A spin-4 Bose gas with collision energies 1, 5, 0, 8, 2: bounds for all particle numbers

N bosons of spin f = 4 share one spatial mode, so each has 9 states. With n_F the number of pairs of total spin F = 0, 2, 4, 6, 8,
H = n₀ + 5 n₂ + 8 n₆ + 2 n₈.
Bound the ground-state energy E_N for every N, and the energy per pair e = lim 2E_N/N².

Bounds are rounded outwards (lower ones down, upper ones up). Gaps and percentages come from the printed numbers.

The energy per pair is linear in the fractions x_F of pairs with each F, and any condensate bounds it from above. In one Zeeman state the x_F are squared Clebsch–Gordan coefficients, and the energies are about 2 for |4⟩, 4.8 for |3⟩, 2.898 for |2⟩, 3.562 for |1⟩ and 3.210 for |0⟩. The lowest has x = (0, 0, 0, 0, 1). Among all superpositions of two Zeeman states, the following have the two lowest interior minima. The state √p |3⟩ + √(1 − p) |1⟩ has (24/5) p² + (3566/1001) (1 − p)² + (1616/715) p(1 − p), which is at most 2.593 at p = 0.399. The state √p |1⟩ + √(1 − p) |−1⟩ has at most (3566/1001) p² + (3566/1001) (1 − p)² + 4.4951 p(1 − p), which is at most 2.905 at p = 1/2. A search over all 9 amplitudes finds nothing below the best of these, so e ≤ 2.000, with x ≈ (0, 0, 0, 0, 1.000).

For k = 1, …, 8, the rank-k multipole's square, N + 2 Σ R_k(F) n_F with the 6j symbol R_k(F) = 9{4 4 F; 4 4 k}, isn't negative. So G_k = Σ R_k(F) x_F ≥ −1/(N − 1), which tends to 0. Minimizing over the x_F under such conditions bounds e from below. Start from e ≥ 0 at x₄ = 1, and each time impose the violated one that gains most.
1. G₅ = (−572 x₀ + 247 x₂ − 166 x₄ + 241 x₆ + 16 x₈)/572 is −0.290 there. Imposing G₅ ≥ 0 gives e ≥ 1.824, at x₄ = 8/91 and x₈ = 83/91. In its place, G₁ (which was −0.50) would give 0.769, G₄ (which was −0.23) would give 0.189 and G₂ (which was −0.15) would give 0.129.
All 8 now hold. As Σ x_F = 1,
x₀ + 5 x₂ + 8 x₆ + 2 x₈ = 166/91 + (44/7) G₅ + (71/13) x₀ + (6/13) x₂ + (321/91) x₆,
so for every N, (166/91) N(N − 1) − (44/7) N ≤ 2E_N ≤ 2 N(N − 1).

Unrounded, the best condensate has G₁ ≈ 0.80, G₂ ≈ 0.51, G₃ ≈ 0.25, G₄ ≈ 0.098, G₅ ≈ 0.028, G₆ ≈ 0.0056, G₇ ≈ 0.00070, G₈ ≈ 4.1×10⁻⁵. Its excess of 0.176 over 1.824 comes from the certificate's terms (multiplier times value in the unrounded state), led by (44/7)·0.0280 for G₅ (100%).

Any q of the bosons have at least the q-particle ground energy, so that energy per pair also bounds e. It can be taken for the plain H, or after subtracting the best multiples of the G_k.
q | levels | e ≥, plain | e ≥, with G_k | gap | time
2 | 5 | 0.000 | 1.824 | 11% | <1 ms
3 | 13 | 0.000 | 1.824 | 11% | 20 ms
4 | 33 | 1.302 | 1.884 | 7.1% | 70 ms
6 | 151 | 1.584 | 1.916 | 5.1% | 0.1 s
8 | 526 | 1.969 | 1.991 | 0.55% | 0.3 s
Gaps are shares of 164/45 − 2.000, the gain over the mean pair energy. So 1.991 ≤ e ≤ 2.000, with the lower bound from the row q = 8, whose own certificate isn't printed.

At finite N, the bounds on E_N are:
N | ≥ (same certificate) | ≥ (linear program at this N) | ≤ (diagonalization) | ≤ (condensate)
6 | 8.5 | 8.5 | 23.8 | 30.0
8 | 25.9 | 25.9 | 55.2 | 56.0
9 | 37.3 | 37.3 | 71.3 | 72.0
12 | 82.6 | 82.6 | 132.0 | 132.0
16 | 168.6 | 168.6 | 240.0 | 240.0